Anticommuting sets for the transverse-field Ising model on an infinite chain of period two

Each site has a spin ½ with Pauli matrices X, Y, Z, and a string is a product of these. H is the sum of h over all shifts of the site numbers by multiples of 2. Enclose the ground-state energy per cell, e₀, for
  (a) h = −3Z₁Z₂ − 2Z₂Z₃ − X₁ − 4X₂
  (b) h = −Z₁Z₂ − Z₂Z₃ − 2X₁ − 4X₂
  (c) h = −2Z₁Z₂ + 2Z₂Z₃ − 4X₁ − X₂
  (d) h = 2Z₁Z₂ + 2Z₂Z₃ − X₁ − 3X₂

Bounds are rounded outwards (lower ones down, upper ones up). Percentages come from the rounded numbers as printed.

(a) Giving each term its own lowest eigenvalue, e₀ ≥ −10. After averaging the state over shifts, a string and its shifts have the same mean. These terms anticommute:
  Z₁Z₂ with X₁, X₂
  Z₂Z₃ with X₂, X₃
A sum Σ aP of mutually anticommuting strings squares to Σ a², so it is at least −√(Σ a²). Splitting the terms into such groups,
  −4X₂ − 3Z₁Z₂ ≥ −√(16 + 9) = −5
  −X₃ − 2Z₂Z₃ ≥ −√(1 + 4) = −√5
and e₀ ≥ −5 − √5 ≥ −7.2361.

Putting a = ⟨P⟩ gives Σ⟨P⟩² ≤ 1 on any such set. These inequalities can be added with weights, even where the sets overlap. The weighted sets
  1 × {Z₁Z₂, X₁}
  2 × {Z₁Z₂, X₂}
  2 × {Z₂Z₃, X₂}
add up to 3⟨Z₁Z₂⟩² + 2⟨Z₂Z₃⟩² + ⟨X₁⟩² + 4⟨X₂⟩² ≤ 5. By Cauchy–Schwarz, with each squared coupling divided by its coefficient in that sum,
  ⟨h⟩² ≤ 5·(9/3 + 4/2 + 1 + 16/4) = 50,
so e₀ ≥ −5√2 ≥ −7.0711.

For an upper bound, take the state (unnormalized, with Z = 1 on ↑), repeated every two sites:
  6|↑↑⟩ + 2|↑↓⟩ + |↓↑⟩ + |↓↓⟩ on sites 1 and 2, with ⟨X₁⟩ = 8/21, ⟨Z₁⟩ = 19/21, ⟨X₂⟩ = 13/21, ⟨Z₂⟩ = ⟨Z₁Z₂⟩ = 16/21
A term's mean is the product of its parts' means in the blocks. This gives ⟨h⟩ = −3·(16/21) − 2·(16/21)·(19/21) − 8/21 − 4·(13/21) = −2876/441 ≤ −6.5215.

Hence −7.0711 ≤ e₀ ≤ −6.5215, a gap of 8.4% of the trial energy's depth below the spectrum's mean (at 0). A ring of 12 sites gives −6.576 (uncertified).

(b) Term by term, e₀ ≥ −8. Grouping the terms,
  −2X₁ − Z₁Z₂ ≥ −√(4 + 1) = −√5
  −4X₂ − Z₂Z₃ ≥ −√(16 + 1) = −√17
and e₀ ≥ −√5 − √17 ≥ −6.3592.

The weighted sets
  2 × {Z₁Z₂, X₁}
  1 × {Z₁Z₂, X₂}
  3 × {Z₂Z₃, X₂}
add up to 3⟨Z₁Z₂⟩² + 3⟨Z₂Z₃⟩² + 2⟨X₁⟩² + 4⟨X₂⟩² ≤ 6. By Cauchy–Schwarz,
  ⟨h⟩² ≤ 6·(1/3 + 1/3 + 4/2 + 16/4) = 40,
so e₀ ≥ −2√10 ≥ −6.3246.

For an upper bound, start from the state with X₁ = X₂ = 1, repeated every two sites. With c = cos θ and s = sin θ, U = exp(iθG/2) has U†PU = cP + i·sPG if P anticommutes with G. Apply U, with all its repeats, in turn for
  G = Z₁Y₂, c₁ = 40/41, s₁ = 9/41
  G = Y₂Z₃, c₂ = 40/41, s₂ = 9/41
Only products of the fixed strings have nonzero means in the starting state, so ⟨Z₁Z₂⟩ = s₁c₂ = 360/1681, ⟨Z₂Z₃⟩ = c₁s₂ = 360/1681, ⟨X₁⟩ = ⟨X₂⟩ = c₁c₂ = 1600/1681. This gives ⟨h⟩ = −360/1681 − 360/1681 − 2·(1600/1681) − 4·(1600/1681) ≤ −6.1392.

Hence −6.3246 ≤ e₀ ≤ −6.1392, a gap of 3.0% of the trial energy's depth below the spectrum's mean (at 0). A ring of 12 sites gives −6.168.

(c) Term by term, e₀ ≥ −9. Grouping the terms,
  −4X₁ − 2Z₁Z₂ ≥ −√(16 + 4) = −2√5
  −X₂ + 2Z₂Z₃ ≥ −√(1 + 4) = −√5
and e₀ ≥ −3√5 ≥ −6.7083.

The weighted sets
  5 × {Z₁Z₂, X₁}
  2 × {Z₂Z₃, X₂}
  3 × {Z₂Z₃, X₃}
add up to 5⟨Z₁Z₂⟩² + 5⟨Z₂Z₃⟩² + 8⟨X₁⟩² + 2⟨X₂⟩² ≤ 10. By Cauchy–Schwarz,
  ⟨h⟩² ≤ 10·(4/5 + 4/5 + 16/8 + 1/2) = 41,
so e₀ ≥ −√41 ≥ −6.4032.

For an upper bound, take these blocks side by side, repeated every four sites:
  7|↑↑⟩ + |↑↓⟩ + 3|↓↑⟩ + |↓↓⟩ on sites 1 and 2, with ⟨X₁⟩ = 11/15, ⟨Z₁⟩ = ⟨Z₁Z₂⟩ = 2/3, ⟨X₂⟩ = 1/3, ⟨Z₂⟩ = 14/15
  |↑↑⟩ + 3|↑↓⟩ + |↓↑⟩ + 7|↓↓⟩ on sites 3 and 4, with ⟨X₃⟩ = 11/15, ⟨Z₃⟩ = −2/3, ⟨X₄⟩ = 1/3, ⟨Z₄⟩ = −14/15, ⟨Z₃Z₄⟩ = 2/3
The terms of h and of its shift by 2 give e₀ ≤ [−2·(2/3) + 2·(14/15)·(−2/3) − 4·(11/15) − 1/3 − 2·(2/3) + 2·(−14/15)·(2/3) − 4·(11/15) − 1/3]/2 = −263/45 ≤ −5.8444.

Hence −6.4032 ≤ e₀ ≤ −5.8444, a gap of 9.6% of the trial energy's depth below the spectrum's mean (at 0). A ring of 12 sites gives −5.928.

(d) Term by term, e₀ ≥ −8. Grouping the terms,
  −X₁ + 2Z₁Z₂ ≥ −√(1 + 4) = −√5
  −3X₂ + 2Z₂Z₃ ≥ −√(9 + 4) = −√13
and e₀ ≥ −√5 − √13 ≥ −5.8417.

The weighted sets
  1 × {Z₁Z₂, X₁}
  1 × {Z₁Z₂, X₂}
  2 × {Z₂Z₃, X₂}
add up to 2⟨Z₁Z₂⟩² + 2⟨Z₂Z₃⟩² + ⟨X₁⟩² + 3⟨X₂⟩² ≤ 4. By Cauchy–Schwarz,
  ⟨h⟩² ≤ 4·(4/2 + 4/2 + 1 + 9/3) = 32,
so e₀ ≥ −4√2 ≥ −5.6569.

For an upper bound, take these blocks side by side, repeated every two sites:
  |↑⟩ + 6|↓⟩ on site 1, with ⟨X₁⟩ = 12/37, ⟨Z₁⟩ = −35/37
  3|↑⟩ + |↓⟩ on site 2, with ⟨X₂⟩ = 3/5, ⟨Z₂⟩ = 4/5
This gives ⟨h⟩ = 2·(−35/37)·(4/5) + 2·(4/5)·(−35/37) − 12/37 − 3·(3/5) = −953/185 ≤ −5.1513.

Hence −5.6569 ≤ e₀ ≤ −5.1513, a gap of 9.8% of the trial energy's depth below the spectrum's mean (at 0). A ring of 12 sites gives −5.203.